Bottom of the lowest band, from local energies, in a simple cubic lattice with space group P4̄3m

A particle in the infinite continuum has H = −∇² + V, where

V = 0.2 C₁ − 0.1 C₂ − 0.2 C₃
C₁ = cos x + cos y + cos z
C₂ = cos(x + y) + cos(x − y) + cyclic
C₃ = sin 2x sin y sin z + cyclic

Lengths are in units of a/2π and energies of (2πħ/a)²/2m, for a cube of side a. Reciprocal vectors G = (h, j, l) have integer entries, and |G|² = h² + j² + l². Bound the least energy E₀, which is measured from V's mean. “+ cyclic” adds the two images, under x → y → z → x, of all the terms before it in its sum.

Bounds are rounded outwards (lower ones down, upper ones up). Percentages come from the printed numbers.

Term by term V ≥ −(0.2×3 + 0.1×6 + 0.2×3) = −1.8, and subdividing the cell proves V ≥ v = −1.21. To improve on E₀ ≥ −1.21, write H = (∇ + ∇S)†·(∇ + ∇S) + ε, with S real and periodic. Here ε = V + ∇²S − |∇S|² is the local energy of exp(−S). The first term is nonnegative and annihilates exp(−S), so min ε ≤ E₀ ≤ max ε (Barta).

Build S from C₁, C₂ and C₃. Each symmetrized wave C below has −∇²C = tC, so its coefficient in ∇Cᵢ·∇Cⱼ is that in CᵢCⱼ times (tᵢ + tⱼ − t)/2.

wave | t | size at most
C₁ | 1 | 3
C₂ | 2 | 6
C₃ | 6 | 3
C₄ = cos x cos y cos z | 3 | 1
C₅ = sin x sin y sin z | 3 | 1
C₆ = cos 2x + cos 2y + cos 2z | 4 | 3
C₇ = cos 2x cos y + cos 2x cos z + cyclic | 5 | 6
C₈ = cos 2x cos y cos z + cyclic | 6 | 3
C₉ = cos(2x + 2y) + cos(2x − 2y) + cyclic | 8 | 6
C₁₀ = sin 2x sin 2y sin z + cyclic | 9 | 3
C₁₁ = cos 3x cos y + cos 3x cos z + cyclic | 10 | 6
C₁₂ = sin 3x sin y sin z + cyclic | 11 | 3
C₁₃ = sin 2x sin 2y sin 2z | 12 | 1
C₁₄ = cos 3x cos 2y cos z + cos 3x cos y cos 2z + cyclic | 14 | 6
C₁₅ = sin 3x sin 2y sin z + sin 3x sin y sin 2z + cyclic | 14 | 6
C₁₆ = cos 4x + cos 4y + cos 4z | 16 | 3
C₁₇ = cos(3x + 3y) + cos(3x − 3y) + cyclic | 18 | 6
C₁₈ = cos 4x cos 2y + cos 4x cos 2z + cyclic | 20 | 6
C₁₉ = cos 3x cos 3y cos 2z + cyclic | 22 | 3
C₂₀ = cos 4x cos 2y cos 2z + cyclic | 24 | 3

C₁² = 3/2 + C₂ + (1/2) C₆, so |∇C₁|² = 3/2 − (1/2) C₆
C₁C₂ = 2 C₁ + 6 C₄ + C₇, so ∇C₁·∇C₂ = 2 C₁ − C₇
C₁C₃ = (3/2) C₅ + C₁₀ + (1/2) C₁₂, so ∇C₁·∇C₃ = 3 C₅ − C₁₀ − C₁₂
C₂² = 3 + 2 C₂ + 2 C₆ + 4 C₈ + (1/2) C₉, so |∇C₂|² = 6 + 2 C₂ − 4 C₈ − C₉
C₂C₃ = C₃ + (3/2) C₁₃ + (1/2) C₁₅, so ∇C₂·∇C₃ = C₃ − 3 C₁₃ − (3/2) C₁₅
C₃² = 3/8 + (1/8) C₂ − (1/4) C₆ − (1/4) C₈ + (1/16) C₉ − (1/4) C₁₁ + (1/4) C₁₄ − (1/8) C₁₆ + (1/8) C₁₇ + (1/8) C₁₈ − (1/4) C₁₉ − (1/8) C₂₀, so |∇C₃|² = 9/4 + (5/8) C₂ − C₆ − (3/4) C₈ + (1/8) C₉ − (1/4) C₁₁ − (1/4) C₁₄ + (1/4) C₁₆ − (3/8) C₁₇ − (1/2) C₁₈ + (5/4) C₁₉ + (3/4) C₂₀

For S = s₁C₁ + s₂C₂ + s₃C₃, ε has mean −1.5 s₁² − 6 s₂² − 2.25 s₃², and its terms include C₁ times 0.2 − s₁ − 4 s₁s₂, C₂ times −0.1 − 2 s₂ − 2 s₂² − 0.625 s₃² and C₃ times −0.2 − 6 s₃ − 2 s₂s₃.

The coefficients 0.2, −0.05 and −1/30 would make ∇²S cancel V. Tuned for a term-by-term estimate, S = 0.19 C₁ − 0.053 C₂ − 0.034 C₃ gives
ε = −0.073605 + 0.05028 C₁ − 0.0003405 C₂ + 0.000396 C₃ + 0.03876 C₅ + 0.019206 C₆ − 0.02014 C₇ + 0.012103 C₈ + 0.0026645 C₉ − 0.01292 C₁₀ + 0.000289 C₁₁ − 0.01292 C₁₂ + 0.010812 C₁₃ + 0.000289 C₁₄ + 0.005406 C₁₅ − 0.000289 C₁₆ + 0.0004335 C₁₇ + 0.000578 C₁₈ − 0.001445 C₁₉ − 0.000867 C₂₀.
The waves add up to at most 0.5617 in size, so E₀ ≥ −0.636.

Tuned for the true minimum, S = 0.16 C₁ − 0.064 C₂ − 0.033 C₃ gives
ε = −0.06542625 + 0.08096 C₁ + 0.019127375 C₂ − 0.006224 C₃ + 0.03168 C₅ + 0.013889 C₆ − 0.02048 C₇ + 0.01720075 C₈ + 0.003959875 C₉ − 0.01056 C₁₀ + 0.00027225 C₁₁ − 0.01056 C₁₂ + 0.012672 C₁₃ + 0.00027225 C₁₄ + 0.006336 C₁₅ − 0.00027225 C₁₆ + 0.000408375 C₁₇ + 0.0005445 C₁₈ − 0.00136125 C₁₉ − 0.00081675 C₂₀.
At (π, π/2, π/2), ε ≈ −0.210, and subdivision proves −0.234 ≤ ε ≤ 0.29 everywhere.

Since min ε is concave in S, it can be maximized numerically, and then proved by subdivision. The listed waves join S in order of their terms' sizes in the last ε above. The shortfall is measured from the upper end of −0.10781 ≤ E₀ ≤ −0.10780, which Ritz's method and a Schur complement give in 700 fully symmetric functions (the ground state is positive, so it has that symmetry).

waves in S | rounded coefficients of C₁, C₂, C₃ | E₀ ≥ | relative shortfall | time
C₁, C₂ and C₃ | 0.16, −0.065, −0.033 | −0.233 | 116% | 0.3 s
+ C₇, C₈ | 0.15, −0.070, −0.034 | −0.193 | 79% | 1.3 s
+ C₅, C₆, C₁₅ | 0.23, −0.053, −0.031 | −0.136 | 26% | 0.5 s
+ C₉, C₁₀, C₁₂, C₁₃, C₁₉ | 0.24, −0.049, −0.033 | −0.125 | 16% | 0.6 s
+ C₄, C₁₁, C₁₄, C₁₆, C₁₇, C₁₈, C₂₀ | 0.24, −0.052, −0.033 | −0.1144 | 6.1% | 0.9 s

Add one wave to C₁, C₂ and C₃ and optimize again, for six of the 17 others. C₅ with a rounded coefficient of 0.037 gives E₀ ≥ −0.208 (removing 20% of the shortfall), C₆ with 0.0088 gives −0.173 (48%), C₇ with −0.0079 gives −0.199 (27%), C₈ with 0.011 gives −0.223 (8.0%), C₁₀ with −0.0061 gives −0.219 (11%) and C₁₅ with 0.0014 gives −0.213 (16%).

Second-order perturbation theory gives −0.2²×(3/2)/1 − 0.1²×3/2 − 0.2²×(3/8)/6 ≈ −0.07750, which is provably too high, by about 28% of |E₀|.